Stability against breakup of charges (+5, −1, −2, −2) of masses (1.5, 1, 1, 1) in a plane

Four point charges move in a continuous plane, with H = Σ pᵢ²/2mᵢ + Σᵢ<ⱼ qᵢqⱼ/rᵢⱼ and ħ = 1. Particles 1 to 4 have charges +5, −1, −2, −2 and masses 1.5, 1, 1, 1. E is the bottom of the spectrum, at zero total momentum, with identical particles symmetric in space. Labels such as 12 name groups of particles. Is there a bound state, and by how much?

All bounds are rounded outwards (lower ones down, upper ones up). Percentages come from the printed numbers and, except the first trial function's, are rounded down.

By the HVZ theorem the continuum starts at the lowest breakup into two fragments. A trial energy proves binding only against lower bounds on those. A fragment with no attraction counts as 0, and a pair with attraction −g/r and ν = 1/mᵢ + 1/mⱼ has −2g²/ν. Triples are bounded below by a verified local energy (Barta) or by their pairs. Upper bounds come from Gaussians or from their own breakups. Rounded outwards:
12: g = 5, ν = 5/3, energy −30
13, 14: g = 10, ν = 5/3, energy −120
123, 124: [−135.052, −134.686], at least 12% below its pair 13
134: [−191.631, −191.045], at least 59% below its pair 13

The breakups, up to symmetry, are:
fragments | their charges | energy
134 + 2 | +1, −1 | [−191.631, −191.045]
123 + 4 | +2, −2 | [−135.052, −134.686]
13 + 24 | +3, −3 | −120
12 + 34 | +4, −4 | −30
234 + 1 | −5, +5 | 0
The lowest is 134 + 2. If the lowest breakup has oppositely charged fragments, their 1/r tail binds them. Here every breakup is of that type. So the system is bound whatever a trial function gives.

A first trial function is exp(−Σ aᵢⱼrᵢⱼ²), with a₁₂ = 0.68, a₁₃ = a₁₄ = 42 and the rest zero. Its kinetic energy is Σaν ≈ (0.68 × 5/3 + 2 × 42 × 5/3) ≈ 141.1. Each ⟨1/r⟩ is √(2π/Ω), where Ω is the pair's resistance in a network of conductances aᵢⱼ: Ω₁₂ = 1.471, Ω₁₃ = Ω₁₄ = 0.02381, Ω₂₃ = Ω₂₄ = 1.494, Ω₃₄ = 0.04762. The potential energy is −5 × 2.067 − 20 × 16.24 + 4 × 2.051 + 4 × 11.49 ≈ −281.0. The total, about −139.9, is 27% short of −191.631.

Sums of such Gaussians, symmetrized and with every aᵢⱼ locally optimized as a random search adds terms, under a growing cap on their widths, give in ball arithmetic the upper bounds U. Margins are relative, and rounded down.
Gaussians | U | margin below −191.631 | below −191.045 (no proof) | seconds
1 | −161.0 | −16.0% | −15.8% | 0.02
3 | −188.8 | −1.48% | −1.18% | 0.06
8 | −192.1 | 0.244% | 0.552% | 0.2
20 | −193.608 | 1.03% | 1.34% | 0.8
60 | −193.928 | 1.19% | 1.50% | 1.9
200 | −193.951 | 1.21% | 1.52% | 8.8

U first passes −191.631 with eight Gaussians. The system is bound, by at least 2.32. A separate splitting of H into triples gives E ≥ −197.04, so the binding energy is at most 6.00.

In the last trial state (⟨1/r⟩ is rounded so as to raise the energy, and ⟨r⟩ is uncertified):
pairs | qᵢqⱼ | ⟨1/r⟩ | ⟨r⟩ | ⟨r⟩ of the pair alone
12 | −5 | 5.4852 | 0.411 | 0.167
13, 14 | −10 | 21.351 | 0.0973 | 0.0833
23, 24 | +2 | 4.6251 | 0.423 | –
34 | +4 | 12.013 | 0.138 | –